Error bounds on the Ge–P spin correlation in GeP⁻

GeP⁻ has a bond of 2.08 Å, with z pointing from Ge to P. Ĥ is the Coulomb Hamiltonian of 10 electrons (38 more are frozen) in 8 orbitals: 10σ² 11σ² 12σ² 5π⁴ of Hartree–Fock (RHF) in aug-cc-pVDZ, and the 3 virtual combinations closest to the STO-3G space. Its rounded integrals define a finite-basis problem, not the continuum one. Energies are in mEh, with totals counted from E(RHF) = −2416.099 Eh. The Fock levels are 10σ −578 (63% on P), 11σ −318 (57% on Ge), 12σ −126 (55% on Ge), 5π −102 (63% on P), 6π 346 (63% on Ge) and 13σ 626 (52% on Ge). Percentages are uncertified weights of orbitals on atoms and, below, of vectors in excitations i → a of the RHF determinant (only the largest are listed).

ψ is the lowest of 328 ¹A₁ states (in C₂v), and A is the Ge–P spin correlation, the scalar product of the valence spins on the two atoms. Operators are projected on these states. Atomic orbitals are the valence STO-3G functions, projected on the active orbitals and Löwdin-orthogonalized. Enclose ⟨A⟩ in ψ from the means E, a and standard deviations σ, Δ of Ĥ, A in trial states φ: configuration interaction truncated by excitation rank. A sharp floor under the second level may be used. Bounds are rounded outwards. Widths are taken from the printed bounds; other table entries, intermediate steps and diagnostics use unrounded values.

As an exception, ratios quoted in the text come from the printed numbers. Bounds on sin θ are rounded up, and the worst-case cos θ down.

On the ¹A₁ states, verified factorizations give A₋ = −3.75 ≤ A ≤ A₊ = 0. The determinant's Δ² = 0.965² is 44% 5π² → 6π², 19% 12σ 5π → 6π 13σ and 17% 10σ 5π → 6π 13σ, and its σ² = 267² is 35% 5π² → 6π², 28% 12σ 5π → 6π 13σ and 9.6% 10σ 5π → 6π 13σ. The second ¹A₁ level (95% 5π → 6π), rounded down, is β = 145. A verified Cholesky factorization of Ĥ − β plus a rank-one term proves that only ψ lies below it (this step needs the whole matrix, and is not timed below).

Write ψ = φ cos θ + χ sin θ, with χ ⊥ φ. Any admixture of levels above β adds to the spread of φ's energy, so (Temple, Eckart) tan θ ≤ σ/(β − E), which for CISD is 95.12/(145 + 63.6): at worst, sin θ = 0.4149 and cos θ = 0.9098. If B ⪰ 0 has mean b in φ, Cauchy–Schwarz gives ⟨B⟩ ≥ ⟨ψ|B|φ⟩²/b ≥ (b cos θ − Δ sin θ)²/b for a positive bracket (Weinhold). Here a = −1.344 and Δ = 1.077. For B = A + 3.75 the bracket is 2.406×0.9098 − 1.077×0.4149 = 1.742, so ⟨A⟩ ≥ −3.75 + 1.742²/2.406 ≈ −2.49. For B = 0 − A the bracket is 1.344×0.9098 − 1.077×0.4149 = 0.776, so ⟨A⟩ ≤ 0 − 0.776²/1.344 ≈ −0.44.

The same steps for each trial state, with the milliseconds taken to find it, give:
φ | dimension | ms | E | σ | a | Δ | sin θ ≤ | lower | upper
RHF | 1 | <0.1 | 0.0 | 267 | −1.073 | 0.965 | 0.879 | −3.69 | A₊
CISD | 44 | 0.2 | −63.6 | 95.1 | −1.344 | 1.08 | 0.415 | −2.49 | −0.44
CISDT | 127 | 0.5 | −65.1 | 78.6 | −1.339 | 1.07 | 0.351 | −2.28 | −0.57
CISDTQ | 251 | 2 | −68.6 | 22.7 | −1.367 | 1.10 | 0.106 | −1.62 | −1.13
CISDTQ5 | 309 | 2 | −68.8 | 8.77 | −1.367 | 1.10 | 0.0410 | −1.46 | −1.27

The RHF value, −1.073, is first excluded by CISDTQ, and CISDTQ5 proves that correlation in this space lowers ⟨A⟩ by 0.19 to 0.39. ⟨A⟩ is negative, as CISD is the first to prove. The width at CISDTQ5 is 65% of 0.294, the distance from RHF's −1.073 to the uncertified true −1.367.

Diagonalization (uncertified) gives E₀ = −68.84 and ⟨A⟩ = −1.3675, and locates the slack. For some of the trial states, the table compares the bound on sin θ that an exact E₀ would allow with the true value, and then shows what the error χ is made of and how much it changes ⟨A⟩:
φ | E − E₀ | Eckart's √((E − E₀)/(β − E₀)) | true sin θ | χ | unsigned cosine of χ and (A − a)φ | linear term, sin 2θ ⟨χ, Aφ⟩ | ⟨A⟩ − a
CISD | 5.2 | 0.16 | 0.061 | 61% quadruples | 0.18 | −0.024 | −0.023
CISDT | 3.7 | 0.14 | 0.052 | 84% quadruples | 0.26 | −0.029 | −0.028
CISDTQ | 0.23 | 0.033 | 0.011 | 79% 5-fold excitations | 0.035 | −0.00084 | −0.00079
CISDTQ5 | 0.033 | 0.013 | 0.0038 | 97% 6-fold excitations | 0.054 | −0.00045 | −0.00045

At CISDT, the bound on sin θ is 6.8 times the truth: it allows for an error only 214 above E₀, while the root-mean-square excitation is 1520. For CISDT, (A − a)φ is 93% doubles and χ mainly quadruples, and taking the two as parallel overstates the linear term 3.8-fold.

With CISDTQ5's sin θ ≤ 0.0410, other observables are bounded too:
observable | range | RHF | a | Δ | lower | upper
dipole moment μ_z, Σqz over all charges q, about the centre of nuclear charge (in D) | [−31.6, 37.8] | −3.1 | −2.6 | 7.85 | −3.3 | −1.8
quadrupole moment Θ_zz, ½Σq(3z² − r²) over all charges q, about the centre of nuclear charge (in ea₀²) | [−31.8, 28.7] | −6.5 | −6.2 | 7.98 | −7.0 | −5.4

Varying Ge–P, with new orbitals, CISDTQ5 gives:
Ge–P | β − E | σ | sin θ ≤ | range | a | Δ | lower | upper
1.80 Å | 272 | 6.22 | 0.0229 | [−3.75, 0] | −1.33 | 1.09 | −1.39 | −1.28
2.08 Å | 214 | 8.77 | 0.0410 | [−3.75, 0] | −1.37 | 1.10 | −1.46 | −1.27
2.40 Å | 164 | 11.4 | 0.0690 | [−3.75, 0] | −1.42 | 1.11 | −1.59 | −1.26
2.80 Å | 120 | 12.9 | 0.107 | [−3.75, 0] | −1.50 | 1.12 | −1.77 | −1.26